Slowest relaxation of a stirred mixture of 3 species

N particles react by
2A ⇌ 2B, k = 1 forward, 9 back
2A ⇌ 2C, k = 1 forward, 9 back
A + C ⇌ 2B, k = 1 forward, 3 back
A + C ⇌ B + C, k = 1 forward, 3 back
2B ⇌ B + C, k = 1 forward, 1 back
B + C ⇌ 2C, k = 1 forward, 1 back
at rates k·nn′/N, or k·n(n − 1)/N for like reactants. Bound the master equation's least nonzero decay rate Δ, over all compositions, as N → ∞.

All bounds are rounded outwards (lower ones down, upper ones up). The percentage width comes from the printed bounds.

Write dp/dt = −Hp/N. Detailed balance holds at A:B:C = 3:1:1, so H is similar to a sum of positive terms hᵢⱼ, one for each pair of particles. Two particles: H = [[4,0,−18,0,−18], [0,2,−6,−3,0], [−2,−1,26,−1,0], [0,−1,−2,5,−2], [−2,0,0,−1,20]] on AA,AC,BB,BC,CC; and H = 0 on any other pair. So a pair term has norm at most 28.161.

Upper bounds. The fractions obey a′ = −4a² − 2ac + 21b² + 3bc + 18c², b′ = 2a² + 3ac − 25b² − 3bc + c², c′ = 2a² − ac + 4b² − 19c². Near an equilibrium, linear observables are eigenfunctions up to an error of order 1/√N, so each nonzero eigenvalue x of the linearized dynamics is at least Δ. Its matrix is minus the Jacobian. For example, by composition A:B:C,
3:1:1 has [[26,−45,−33], [−15,53,−8], [−11,−8,41]]/5, x(5x² − 120x + 703) = 0, so Δ ≤ (60 − √85)/5 ≤ 10.1561.

Lower bounds. H² sums products of pair terms that coincide (≥ 0), share one particle (T) or are disjoint (R ≥ 0). If T + tR ≥ κH for n particles and some fixed t, averaging over the n-subsets of N particles gives T + tR(n − 3)/(N − 3) ≥ κH(N − 2)/(n − 2). For large N the left side is at most H², so Δ ≥ κ/(n − 2). For n = 3, κ is the least generalized eigenvalue away from the zero mode. On the class of connected states on which H acts:
AAA,AAB,AAC,ABB,ABC,ACC,BBB,BBC,BCC,CCC: H = [[12,0,0,−18,0,−18,0,0,0,0], [0,4,0,0,0,0,−54,0,−18,0], [0,0,8,−6,−3,0,0,−18,0,−54], [−6,0,−2,26,−1,0,0,0,0,0], [0,0,−2,−2,7,−2,−18,−6,0,0], [−6,0,0,0,−1,24,0,−6,−6,0], [0,−2,0,0,−1,0,78,−2,0,0], [0,0,−2,0,−1,−2,−6,36,−4,0], [0,−2,0,0,0,−2,0,−4,30,−6], [0,0,−2,0,0,0,0,0,−2,60]], T = [[96,0,0,−144,0,−216,0,108,108,0], [0,72,0,0,36,36,−2808,108,−180,108], [0,0,112,−36,−6,0,162,−234,108,−2376], [−48,0,−12,78,1,72,18,42,0,108], [0,24,−4,2,38,0,−1008,−144,30,108], [−72,12,0,72,0,246,54,−168,−270,18], [0,−104,6,2,−56,6,4062,−166,6,0], [12,12,−26,14,−24,−56,−498,594,−146,18], [12,−20,12,0,5,−90,18,−146,474,−390], [0,4,−88,12,6,2,0,6,−130,2406]], κ = −6.768
That proves nothing.

Lower bounds on Δ as n grows. Knabe's version uses only the n-particle gap ε and the pair term's norm, and the other columns are κ/(n − 2):
n | largest matrix | gap ε of H ≥ | Knabe (ε − 28.161)/(n − 2) | t = 0 | t = 1 | t = 100 | seconds
3 | 10 | 1.634 | none | fails (≈ −6.8) | fails (≈ −6.8) | fails (≈ −6.8) | 0.02
4 | 15 | 4.767 | none | fails (≈ −3.1) | fails (≈ −2.1) | 2.27 | 0.02
5 | 21 | 9.278 | none | fails (≈ −1.9) | fails (≈ −0.051) | 9.92 | 0.02
7 | 36 | 22.12 | none | fails (≈ −0.50) | 2.48 | 10.092 | 0.03
10 | 66 | 50.7 | 2.81 | 0.516 | 5.14 | 10.124 | 0.04
15 | 136 | 122.8 | 7.27 | 1.24 | 8.49 | 10.138 | 0.09
25 | 351 | 233.4 | 8.92 | 1.78 | 9.26 | 10.1464 | 0.6

So 10.1464 ≤ Δ ≤ 10.1561, a width of 0.096% of the upper bound. A worst state (uncertified) at n = 25, t = 100 has mean composition 58:20:22%, against 60:20:20% for the best equilibrium above.